How much charge puts SiH¹⁴⁺'s 1sσ level at −1250/9?

An electron in ℝ³ has H = −½Δ − λ(14/r_A + 1/r_B) in atomic units, with A and B fixed 0.06 apart. 1sσ is the lowest level with axial angular momentum 0. We enclose the coupling λ at which its energy is −1250/9.

Bounds are rounded outwards (lower ones down, upper ones up), and the denominator ⟨P·WP⟩ is rounded down. Gaps come from the printed bounds.

Put ξ = (r_A+r_B)/0.06, η = (r_B−r_A)/0.06 and ψ = e^(−0.5ξ)P(ξ,η). Times 2r_Ar_B, the equation becomes LP = λWP, with W = 0.9ξ + 0.78η ≥ 0.12 and
LP = −(ξ²−1)(P_ξξ − P_ξ) − 2ξ(P_ξ − 0.5P) − (1−η²)(P_ηη − 0.25P) + 2ηP_η.
L is symmetric for the weight e^(−ξ), under which ξ and η are independent, with ⟨ξ⟩ = 2, ⟨ξ²⟩ = 5, ⟨η²⟩ = 1/3, ⟨η⁴⟩ = 1/5, ⟨η⁶⟩ = 1/7, ⟨η⁸⟩ = 1/9 and ⟨η¹⁰⟩ = 1/11.

λ is the lowest eigenvalue of this problem, and Temple's bound needs a floor ρ under the second. The values of 1/λ are the eigenvalues of the attraction relative to −½Δ + 1250/9. For one charge Z they are (3/50)Z times 1 (once), 1/2, 1/3, …, from hydrogen's levels at m = 0. By Weyl's inequality, the sum's second is at most A's second plus B's first. So 1/λ₂ ≤ (21/25)(1/2) + (3/50)(1), and ρ = 25/12 will do. Adding the two top ones already gives λ ≥ 10/9.

L acts as
L(1) = 0.25 + ξ − 0.25η²,
L(η) = 2.25η + ξη − 0.25η³,
L(η²) = −2 + 6.25η² + ξη² − 0.25η⁴,
L(η³) = −6η + 12.25η³ + ξη³ − 0.25η⁵,
so P = 45 + 20η + 5η² + η³ has LP = 1.25 + 45ξ + 39η + 20ξη + 20η² + 5ξη² + 7.25η³ + ξη³ − 1.25η⁴ − 0.25η⁵ and WP = 40.5ξ + 35.1η + 18ξη + 15.6η² + 4.5ξη² + 3.9η³ + 0.9ξη³ + 0.78η⁴.
Then ⟨P·LP⟩/⟨P·WP⟩ ≈ 5306.237/4693.011, the mean, is between 1.13066 and 1.13067, so λ ≤ 1.13067. The residual f = LP − 1.13WP is
1.25 − 0.765ξ − 0.663η − 0.34ξη + 2.372η² − 0.085ξη² + 2.843η³ − 0.017ξη³ − 2.1314η⁴ − 0.25η⁵.
Averaged over η, f² is about 3.101 − 2.790ξ + 0.6709ξ², and its exact coefficients give ⟨f²⟩ ≤ 0.876. The variance is at most ⟨f²/W⟩/⟨P·WP⟩, and W ≥ 0.12 puts that under 0.876/(0.12×4693.011) ≤ 0.00156. Temple's bound, mean − variance/(ρ − mean), is λ ≥ 1.13066 − 0.00156/(25/12 − 1.13067) ≥ 1.1290.

Goerisch's device recovers what W ≥ 0.12 wastes: for any polynomial w, ⟨f²/W⟩ ≤ 2⟨fw⟩ − ⟨Ww²⟩ + ⟨(f−Ww)²⟩/0.12. From 7.30 at w = 0, the best w of degrees (0,1) in ξ and η gives 6.28 (λ ≥ 1.12925), (1,2) gives 2.67 (λ ≥ 1.13006), (1,4) gives 1.71 (λ ≥ 1.13027), (2,6) gives 0.884 (λ ≥ 1.13046) and (4,8) gives 0.540 (λ ≥ 1.13053).

At w = 0, dropping any term but the 45 from 45 + 20η + 5η² + η³ leaves only λ ≤ 1.20 without 20η, [0.96, 1.14] without 5η² and [1.1247, 1.1308] without η³.

Lehmann's method maximizes Temple's bound over all P of given degrees in ξ and η, still with ρ = 25/12. The small w has the same degrees as P, and the large w, which the gap refers to, one more in ξ and two more in η. Each row raises whichever degree turns out to help more.
degrees | λ ≥ (small w) | λ ≥ (large w) | λ ≤ | gap/λ | time
(0,0) | none | 0.900 | 1.204 | 27% | 2 ms
(0,1) | 1.031 | 1.115 | 1.134 | 1.7% | 3 ms
(0,2) | 1.12664 | 1.12988 | 1.13070 | 0.073% | 4 ms
(0,3) | 1.12955 | 1.13036 | 1.13067 | 0.027% | 6 ms
(1,3) | 1.130390 | 1.130546 | 1.130625 | 0.0070% | 20 ms
(2,3) | 1.130545 | 1.130595 | 1.130622 | 0.0024% | 40 ms
(3,3) | 1.130586 | 1.130609 | 1.130621 | 0.0011% | 60 ms
(4,3) | 1.1305981 | 1.1306143 | 1.1306207 | 0.00057% | 90 ms
(4,4) | 1.1306140 | 1.1306176 | 1.1306204 | 0.00025% | 0.1 s

By scaling, charges 14 and 1 at the distance 0.06λ have the energy (−1250/9)/λ². By the virial theorem, distance times energy falls as they part, so SiH¹⁴⁺ at 0.06 has 1sσ above (−1250/9)/1.130617 ≥ −122.9.